Two proposed lower bounds for 7 electrons (4 up, 3 down) in a 3D trap

In the 3D continuum and in oscillator units, 7 electrons (4 up, 3 down) have H = Σ (pᵢ² + rᵢ²)/2 + Σ 3/(2rᵢⱼ), with 21 pairs. E is the lowest energy.
Test these claims.
(a) Add a neutralizing ball of radius 2.7. The field's energy is positive, so Σ 1/rᵢⱼ ≥ 0.9·7²/2.7 − Σ rᵢⱼ²/(2·2.7³), and E ≥ 3/2 + 14·√(1 − 10.5/2.7³) + 66.15/2.7.
(b) The oscillator shells give at least 31/2, and by convexity the classical potential energy is at least 47.25/10.5^(1/3), so E ≥ 31/2 + 47.25/10.5^(1/3).

Final and intermediate bounds are rounded outwards (lower ones down, upper ones up), with their coefficients rounded in the safe direction. The gap comes from the printed bounds.

1. A determinant. Fill the unit oscillator's orbitals, labelled by Cartesian quanta: (0,0,0) (1,0,0) (0,1,0) (0,0,1) for spin up; (0,0,0) (1,0,0) (0,1,0) for spin down. The pair distribution follows from the form factors ⟨a|e^(ik·r)|b⟩, quoted without e^(−x/2), where x = k²/2. Each mode contributes the Laguerre polynomial Lₙ(y) on the diagonal, and the squared modulus (m!/n!)y^(n−m)[Lₘ^(n−m)(y)]² between m < n quanta, with y half the square of that component of k. The squared form factors between different orbitals average to x/3 for (0,0,0)(1,0,0), (0,0,0)(0,1,0), (0,0,0)(0,0,1); x²/15 for (1,0,0)(0,1,0), (1,0,0)(0,0,1), (0,1,0)(0,0,1).
Averaged over directions, the square of the diagonal form factors' sum is 49 − 70x/3 + 43x²/15.
Exchange removes the sum of all squared moduli, 4 + x² (spin up) and 3 + 8x²/15 (spin down).
Halving the rest, Σ⟨e^(ik·rᵢⱼ)⟩ = (21 − 35x/3 + 2x²/3)e^(−x). By Fourier transformation, xʲe^(−x) adds to ⟨rˢ⟩ the Gaussian's value times (−s/2)(1 − s/2)…(j − 1 − s/2).
In Σ⟨1/rᵢⱼ⟩ the powers of x count as 1, 1/2, 3/4 times √(2/π), which gives (21 − 35/6 + 1/2)·√(2/π) ≤ 12.501.
No particle can lose a quantum, so the centre of mass is in its ground state, and the relative motion has the oscillator energy 5 + 9 = 14, half of it kinetic.

2. The upper bound. Stretching only the relative coordinates by t gives ⟨H⟩ ≤ 3/2 + 7/t² + 7t² + 18.752/t. At t = 1.3, E ≤ 31.90.

3. A bound that holds. 1/r is convex in r², so 1/r ≥ 3/(2d) − r²/(2d³) for any d > 0, which leaves a solvable oscillator. The sum of rᵢⱼ² is the particle number times the sum of squared distances from the centre of mass, so only the relative modes soften, to a frequency Ω. Here Ω² = 1 − 10.5/d³ and the constant is 47.25/d. Filling shells, the relative modes give at least 14Ω. At and near the optimized d:
d = 2.4: Ω = √(1 − 10.5/2.4³) ≥ 0.4903 and E ≥ 3/2 + 14·0.4903 + 47.25/2.4 ≥ 28.05
d = 2.7: Ω = √(1 − 10.5/2.7³) ≥ 0.6830 and E ≥ 3/2 + 14·0.6830 + 47.25/2.7 ≥ 28.56
d = 3.3: Ω = √(1 − 10.5/3.3³) ≥ 0.8413 and E ≥ 3/2 + 14·0.8413 + 47.25/3.3 ≥ 27.59

4. The claims.
(a) comes to 35.56 (rounded down), and is false: the trial state lies at least 3.66 below it. The field's energy includes each electron's own, which has to be made finite by smearing and then subtracted. With balls, that takes off at least 0.9·7^(4/3)/2.7.
(b) comes to 37.07 (rounded down), and is false: the trial state lies at least 5.17 below it. Both numbers use the whole trap.

Result: 28.56 ≤ E ≤ 31.90. The gap is 20.4% of the trial energy's rise above the free level, 31.90 − 31/2 = 16.4.